Lowest subband of a wire with a stepped section with 450 meV barriers

In this cross-section the outer rectangles reach to infinity. The inner columns are 6, 4 and 6 nm wide, and the inner rows, from the top, 3 and 3 nm high.

  1    2    3    4    5
  6   [7]  [8]  [9]  10
 11   12  [13]  14   15
 16   17   18   19   20

Brackets mark the well material, with V = 0 and effective mass m = 0.025. Elsewhere V = 450 meV and m = 0.067. Bound the lowest level E of −∇·c∇ + V in the plane, where c = (38.1/m) meV·nm². Then bound the probabilities of some well-occupied rectangles.

Bounds, including those on probabilities, are rounded outwards (lower ones down, upper ones up). Gaps and the probabilities' ranges come from the printed bounds.

In meV and nm, c = 1524 in the well and 568.7 outside. Motion along any one column or row costs at least that line's one-dimensional lowest level ε.

line | well widths | ε ≥
column 1, 6, 11, 16 | no well | 450
column 2, 7, 12, 17 | 3 nm | 216.4
column 3, 8, 13, 18 | 6 nm | 112.2
column 4, 9, 14, 19 | 3 nm | 216.4
column 5, 10, 15, 20 | no well | 450
row 1, 2, 3, 4, 5 | no well | 450
row 6, 7, 8, 9, 10 | 16 nm | 31.4
row 11, 12, 13, 14, 15 | 4 nm | 169.2
row 16, 17, 18, 19, 20 | no well | 450

With ε as the potential along the other axis, and the smaller c throughout, the adiabatic bound is E ≥ 177.4 by columns and 162.9 by rows. Hard walls around a 4×6 nm rectangle give E ≤ 1524×13π²/144 ≤ 1357.9, too high to show binding.

Hersch's method gives each shared border its own number p, and adds p∫ψ² over that border to the energy on one side and −p∫ψ² on the other, which changes nothing in total. Each rectangle then separates into intervals with these Robin coefficients at their ends (c∂ψ/∂n + pψ = 0), and E is at least the lowest rectangle's level. The table gives each interval's two coefficients and its ground state, with rounded constants and coordinates measured within the rectangle, and adds up the exact levels, each rounded down.

rectangle | x ends: ground state | y ends: ground state | level ≥
1 | (open, −270): exp(0.475x) | (−260, open): exp(−0.457y) | 450 − 128.2 − 118.9 = 202.9
2 | (270, −40): sin(0.136x + 0.28) | (−380, open): exp(−0.668y) | 450 + 10.4 − 254.0 = 206.4
3 | (40, 40): cos(0.183x − 0.37) | (−390, open): exp(−0.686y) | 450 + 19.0 − 267.5 = 201.5
4 | (−40, 270): sin(0.136(6−x) + 0.28) | (−380, open): exp(−0.668y) | 450 + 10.4 − 254.0 = 206.4
5 | (−270, open): exp(−0.475x) | (−260, open): exp(−0.457y) | 450 − 128.2 − 118.9 = 202.9
6 | (open, −480): exp(0.844x) | (340, 260): cos(0.523y − 0.85) | 450 − 405.2 + 155.7 = 200.5
7 | (480, −150): sin(0.0595x + 0.19) | (270, 380): cos(0.357y − 0.46) | 5.3 + 194.0 = 199.3
8 | (150, 150): cos(0.215x − 0.43) | (70, 390): cos(0.292y − 0.16) | 70.3 + 129.8 = 200.1
9 | (−150, 480): sin(0.0595(6−x) + 0.19) | (270, 380): cos(0.357y − 0.46) | 5.3 + 194.0 = 199.3
10 | (−480, open): exp(−0.844x) | (340, 260): cos(0.523y − 0.85) | 450 − 405.2 + 155.7 = 200.5
11 | (open, −150): exp(0.264x) | (320, −340): cosh(0.599y + 1.7) | 450 − 39.6 − 204.0 = 206.4
12 | (150, −260): cosh(0.458x + 0.66) | (240, −270): cosh(0.478y + 1.4) | 450 − 119.5 − 130.1 = 200.4
13 | (260, 260): cos(0.276x − 0.55) | (450, −70): cos(0.235y − 0.90) | 116.4 + 84.2 = 200.6
14 | (−260, 150): cosh(0.458(6−x) + 0.66) | (240, −270): cosh(0.478y + 1.4) | 450 − 119.5 − 130.1 = 200.4
15 | (−150, open): exp(−0.264x) | (320, −340): cosh(0.599y + 1.7) | 450 − 39.6 − 204.0 = 206.4
16 | (open, −190): exp(0.334x) | (open, −320): exp(0.563y) | 450 − 63.5 − 180.1 = 206.4
17 | (190, −290): cosh(0.510x + 0.78) | (open, −240): exp(0.422y) | 450 − 148.2 − 101.3 = 200.5
18 | (290, 290): cos(0.433x − 0.87) | (open, −450): exp(0.791y) | 450 + 106.7 − 356.2 = 200.5
19 | (−290, 190): cosh(0.510(6−x) + 0.78) | (open, −240): exp(0.422y) | 450 − 148.2 − 101.3 = 200.5
20 | (−190, open): exp(−0.334x) | (open, −320): exp(0.563y) | 450 − 63.5 − 180.1 = 206.4

Hence E ≥ 199.3, set by rectangles 7 and 9. Subdividing tightens this. Each row below uses the optimal p on its grid for the lower bound, and Rayleigh–Ritz with piecewise biquadratic functions for the upper one. Those end in exponential tails.

parts per inner side | per open side | numbers p | lower | upper | gap/upper | time
1 | 1 | 31 | 200.6 | 207.6 | 3.4% | 9 ms
2 | 2 | 142 | 203.6 | 205.9 | 1.1% | 30 ms
4 | 4 | 604 | 204.77 | 205.47 | 0.34% | 80 ms
8 | 8 | 2488 | 205.17 | 205.37 | 0.097% | 0.3 s
16 | 17 | 10676 | 205.295 | 205.349 | 0.026% | 1.7 s

Against 205.349, the adiabatic 177.4 is 14% too low, Hersch's 199.3 is 2.9% too low, and the hard-wall value is 6.61 times as high.

Add a potential ±v where the ground state has probability P. As a trial state it gives E(±v) ≤ E ± vP, so with E ≤ 205.349, Hersch's lower bounds on E(+v) and E(−v) confine P.

place | v | E(+v) ≥ | E(−v) ≥ | proved range of P | best trial state
8 | 5 | 206.433 | 203.906 | 21.6% to 28.9% | 25.3%
13 | 5 | 206.123 | 204.213 | 15.4% to 22.8% | 19.0%
7 | 5 | 205.947 | 204.379 | 11.9% to 19.4% | 15.7%
12 | 5 | 205.433 | 204.915 | 1.6% to 8.7% | 5.2%
the barrier | 5 | 206.385 | 203.956 | 20.7% to 27.9% | 24.3%